The one-dimensional soft-Coulomb model of [He–H–H]⁺

Three electrons on a continuous line repel by w(r) = 1/√(r² + 2.25), in atomic units. Fixed nuclei of charges 2, 1 and 1 at x = −1.5, 0 and 1.5 attract each with v(x) = −2/√((x + 1.5)² + 2.25) − 1/√(x² + 2.25) − 1/√((x − 1.5)² + 2.25). E is the lowest doublet, and E′ the lowest quartet. Nuclear repulsion is not included.

Bounds, including those on v, orbital energies and Onsager's cost, are rounded outwards (lower ones down, upper ones up). Gaps and the percentage recovered come from the printed numbers.

Cutting the line at ±14 with Neumann conditions can only lower E, and v ≥ −0.295 outside. With one, two or three electrons out there, their repulsion dropped and the rest bounded as below, the energy is at least −3.327 − 0.295 = −3.622, −1.919 − 2 × 0.295 = −2.509 or −3 × 0.295 = −0.885. So a lower bound for |x| < 14 holds on the whole line, up to −3.622.

At the nuclei, v(−1.5) = −4/3 − 1/√4.5 − 1/√11.25 = −2.103, v(0) = −2/√4.5 − 2/3 − 1/√4.5 = −2.081 and v(1.5) = −2/√11.25 − 1/√4.5 − 2/3 = −1.734. Inside the cuts, orbitals 1 to 6 have energies of at least −1.919, −1.475, −1.091, −0.808, −0.614, −0.479. Dropping w gives E ≥ −2 × 1.919 − 1.475 = −5.313.

Onsager: w is positive definite, so the three electrons with countercharges 1.3, 0.7 and 0.7 at −1.5, 0 and 1.5 have energy ≥ 0, self-terms included. In place of their repulsion, v becomes −0.7/√((x + 1.5)² + 2.25) − 0.3/√(x² + 2.25) − 0.3/√((x − 1.5)² + 2.25), at a cost of ½(3 + 1.3² + 0.7² + 0.7²)w(0) + 1.4w(1.5) + 0.91w(3) ≤ 2.822. The new levels inside the cuts give E ≥ −2 × 0.574 − 0.347 − 2.822 = −4.317, recovering 78% of w's effect (about 1.28).

A preliminary trial state gives E ≤ −4.03. Bazley's inequality w ≥ P[P(w + c)⁻¹P]⁻¹P − c holds for any projection P and shift c > 0. If P keeps the orbital products with energy under the cutoff −4.03 + 3c, all others stay at or above −4.03, and a finite matrix gives the bound. Projected singly, the pairs in the orbitals (1,1,2), even or odd under exchange, would trade means for harmonic means:
pair | number | ⟨w⟩ | 1/⟨1/(w + 0.02)⟩ − 0.02
(1,1) even | 1 | 0.528 | 0.495
(1,2) odd | 1.5 | 0.443 − 0.071 ≈ 0.372 | 0.343
(1,2) even | 0.5 | 0.443 + 0.071 ≈ 0.514 | 0.476
First order is about −5.313 + 0.528 + 1.5 × 0.372 + 0.5 × 0.514 ≈ −3.970. The cutoff −3.97 keeps 18 doublets and gives −4.046. The best trial state's main configurations in the first eight orbitals have these uncertified weights.
orbitals | energy | in that matrix's lowest state | in the best trial state
(1,1,2) | −2 × 1.919 − 1.475 = −5.313 | 0.9049 | 0.8987
(1,1,4) | −2 × 1.919 − 0.808 = −4.646 | 0.0439 | 0.0447
(1,2,3) | −1.919 − 1.475 − 1.091 = −4.485 | 0.0407 | 0.0445
(1,1,3) | −2 × 1.919 − 1.091 = −4.929 | 0.0093 | 0.0094
(1,1,6) | −2 × 1.919 − 0.479 = −4.317 | 0.0004 | 0.0005
(2,2,4) | −2 × 1.475 − 0.808 = −3.758 | left out | 0.0004
(1,2,2) | −1.919 − 2 × 1.475 = −4.869 | 0.0003 | 0.0003
all others | – | 0.0005 | 0.0015

Rayleigh–Ritz with walls at ±14 gives upper bounds, and gaps are relative to w's effect, 1.28.
c | cutoff | Neumann states | lower | upper | gap | time
0.02 | −3.97 | 18 | −4.046 | −4.033 | 1.0% | 40 ms
0.2 | −3.43 | 44 | −4.0377 | −4.0342 | 0.27% | 50 ms
0.5 | −2.53 | 171 | −4.03553 | −4.03477 | 0.059% | 50 ms
1 | −1.03 | 801 | −4.03506 | −4.03494 | 0.0094% | 0.42 s
At the fixed cutoff −2.53, c = 0.025 gives −4.03655, c = 0.25 gives −4.03584, c = 0.5 gives −4.03553 and c = 0.55 gives only the omitted states' −2.53 − 3 × 0.55 = −4.18. Altogether −4.03506 ≤ E ≤ −4.03494.

The same method encloses the other state.
state | bound without w (inside the cuts) | main orbitals and weight | lower | upper | minus E
lowest quartet | −4.485 | (1,2,3), 89% | −3.517960 | −3.517925 | [0.516980, 0.517135]

Moving the three nuclei gives:
spacings | nuclear repulsion | that plus E | E′ − E
0.5, 0.5 | 3w(0.5) + 2w(1) = 3.0068 | [−1.45810, −1.45789] | [0.74221, 0.74265]
1, 1 | 3w(1) + 2w(2) = 2.4641 | [−1.80820, −1.80804] | [0.63833, 0.63869]
1.5, 1.5 | 3w(1.5) + 2w(3) = 2.010498 | [−2.02457, −2.02444] | [0.516980, 0.517135]
2, 2 | 3w(2) + 2w(4) = 1.6682 | [−2.13352, −2.13326] | [0.40767, 0.40805]
3, 3 | 3w(3) + 2w(6) = 1.2178 | [−2.19179, −2.19138] | [0.25584, 0.25646]
The total falls at each step outwards.